Concavity between exact solutions for a sextic potential in five dimensions

(a) A particle in five dimensions has H = −∇² + V with V = 9r⁶ − 18r⁴ − 26r² (ħ²/2m = 1). E₀ is its lowest energy with angular momentum ℓ = 1. Enclose E₀ using nearby potentials whose lowest states are known in closed form.
(b) As in (a), with V = 9r⁶ − 18r⁴ − 32r² and ℓ = 2.
(c) As in (a), with V = 9r⁶ − 18r⁴ − 38r² and ℓ = 3.

Bounds, including those on roots, are rounded outwards (lower ones down, upper ones up). Gaps and percentages come from the rounded numbers as printed.

(a) Writing ψ = rYf(r), with Y a spherical harmonic, makes f a radial function in 7 dimensions, with ∇²f = f″ + 6f′/r and weight r⁶.

Let λ be the coefficient of r² in V, here −26. The lowest level E(λ) is a minimum of linear functions, so it is concave. With φ = e^(3r²/2 − 3r⁴/4),
  Hφ = [(λ + 18)r² − 21]φ
  H(r²φ) = [(λ + 30)r⁴ − 33r² − 14]φ
  H(r⁴φ) = [(λ + 42)r⁶ − 45r⁴ − 36r²]φ
At λ = −12N − 18, H keeps polynomials of degree N in r², times φ. The N + 1 eigenfunctions so found have at most N nodes, so they are the lowest.

N = 0, λ = −18: E = −21.

N = 1, λ = −30: the matrix [[−21, −14], [−12, −33]] has the characteristic polynomial E² + 54E + 525, with lowest root −27 − 2√51, between −41.2829 and −41.2828.

N = 2, λ = −42: the matrix [[−21, −14, 0], [−24, −33, −36], [0, −12, −45]] has the characteristic polynomial E³ + 99E² + 2355E + 6993, with lowest root between −63.8122 and −63.8121.

The chord from N = 0 to 1 lies under the curve, so E₀ ≥ (1/3)(−21) + (2/3)(−41.2829) ≥ −34.522. The chord from N = 2 to 1, continued, lies over it: E₀ ≤ (4/3)(−41.2828) − (1/3)(−63.8122) ≤ −33.773.

A rough trial state does no better. Take f = φ = r^(19/2) e^(−15r²/4), so that f′/φ = 19/(2r) − 15r/2. Averaging over the normalized φ², ⟨rⁿ⁺²⟩/⟨rⁿ⟩ = (n + 26)/15, so ⟨1/r²⟩ = 5/8, ⟨r²⟩ = 26/15, ⟨r⁴⟩ = 728/225 and ⟨r⁶⟩ = 1456/225. Then
  kinetic = ⟨225r²/4 − 285/2 + 361/(4r²)⟩ = 195/2 − 285/2 + 1805/32 = 365/32
  potential = ⟨9r⁶ − 18r⁴ − 26r²⟩ = 1456/25 − 1456/25 − 676/15 = −676/15
and E₀ ≤ 365/32 − 676/15 = −16157/480 < −33.660.

So −34.522 ≤ E₀ ≤ −33.773, a gap of 4.0% of the height above the bottom of the well (18.5). Numerically (uncertified) E₀ ≈ −34.2578. On the same scale the lower bound misses it by 1.4%, and the upper bounds −33.773 and −33.660 by 2.6% and 3.2%.

(b) Writing ψ = r²Yf(r), with Y a spherical harmonic, makes f a radial function in 9 dimensions, with ∇²f = f″ + 8f′/r and weight r⁸.

Let λ be the coefficient of r² in V, here −32. With φ = e^(3r²/2 − 3r⁴/4),
  Hφ = [(λ + 24)r² − 27]φ
  H(r²φ) = [(λ + 36)r⁴ − 39r² − 18]φ
  H(r⁴φ) = [(λ + 48)r⁶ − 51r⁴ − 44r²]φ
At λ = −12N − 24, H keeps polynomials of degree N in r², times φ.

N = 0, λ = −24: E = −27.

N = 1, λ = −36: the matrix [[−27, −18], [−12, −39]] has the characteristic polynomial E² + 66E + 837, with lowest root −33 − 6√7, between −48.8746 and −48.8745.

N = 2, λ = −48: the matrix [[−27, −18, 0], [−24, −39, −44], [0, −12, −51]] has the characteristic polynomial E³ + 117E² + 3459E + 17415, with lowest root between −72.7365 and −72.7364.

The chord from N = 0 to 1 lies under the curve, so E₀ ≥ (1/3)(−27) + (2/3)(−48.8746) ≥ −41.5831. The chord from N = 2 to 1, continued, lies over it: E₀ ≤ (4/3)(−48.8745) − (1/3)(−72.7365) ≤ −40.9205.

A rough trial state does no better. Take f = φ = r^(21/2) e^(−4r²), so that f′/φ = 21/(2r) − 8r. Averaging over the normalized φ², ⟨rⁿ⁺²⟩/⟨rⁿ⟩ = (n + 30)/16, so ⟨1/r²⟩ = 4/7, ⟨r²⟩ = 15/8, ⟨r⁴⟩ = 15/4 and ⟨r⁶⟩ = 255/32. Then
  kinetic = ⟨64r² − 168 + 441/(4r²)⟩ = 120 − 168 + 63 = 15
  potential = ⟨9r⁶ − 18r⁴ − 32r²⟩ = 2295/32 − 135/2 − 60 = −1785/32
and E₀ ≤ 15 − 1785/32 = −1305/32 < −40.7812.

So −41.5831 ≤ E₀ ≤ −40.9205, a gap of 2.9% of the height above the bottom of the well (22.8). Numerically (uncertified) E₀ ≈ −41.35267. On the same scale the lower bound misses it by 1.0%, and the upper bounds −40.9205 and −40.7812 by 1.9% and 2.5%.

(c) Writing ψ = r³Yf(r), with Y a spherical harmonic, makes f a radial function in 11 dimensions, with ∇²f = f″ + 10f′/r and weight r¹⁰.

Let λ be the coefficient of r² in V, here −38. With φ = e^(3r²/2 − 3r⁴/4),
  Hφ = [(λ + 30)r² − 33]φ
  H(r²φ) = [(λ + 42)r⁴ − 45r² − 22]φ
  H(r⁴φ) = [(λ + 54)r⁶ − 57r⁴ − 52r²]φ
At λ = −12N − 30, H keeps polynomials of degree N in r², times φ.

N = 0, λ = −30: E = −33.

N = 1, λ = −42: the matrix [[−33, −22], [−12, −45]] has the characteristic polynomial E² + 78E + 1221, with lowest root −39 − 10√3, between −56.3206 and −56.3205.

N = 2, λ = −54: the matrix [[−33, −22, 0], [−24, −45, −52], [0, −12, −57]] has the characteristic polynomial E³ + 135E² + 4779E + 33957, with lowest root between −81.4365 and −81.4364.

The chord from N = 0 to 1 lies under the curve, so E₀ ≥ (1/3)(−33) + (2/3)(−56.3206) ≥ −48.5471. The chord from N = 2 to 1, continued, lies over it: E₀ ≤ (4/3)(−56.3205) − (1/3)(−81.4365) ≤ −47.9485.

A rough trial state does no better. Take f = φ = r^(25/2) e^(−9r²/2), so that f′/φ = 25/(2r) − 9r. Averaging over the normalized φ², ⟨rⁿ⁺²⟩/⟨rⁿ⟩ = (n + 36)/18, so ⟨1/r²⟩ = 9/17, ⟨r²⟩ = 2, ⟨r⁴⟩ = 38/9 and ⟨r⁶⟩ = 760/81. Then
  kinetic = ⟨81r² − 225 + 625/(4r²)⟩ = 162 − 225 + 5625/68 = 1341/68
  potential = ⟨9r⁶ − 18r⁴ − 38r²⟩ = 760/9 − 76 − 76 = −608/9
and E₀ ≤ 1341/68 − 608/9 = −29275/612 < −47.8349.

So −48.5471 ≤ E₀ ≤ −47.9485, a gap of 2.2% of the height above the bottom of the well (27.7). Numerically (uncertified) E₀ ≈ −48.34082. On the same scale the lower bound misses it by 0.74%, and the upper bounds −47.9485 and −47.8349 by 1.4% and 1.8%.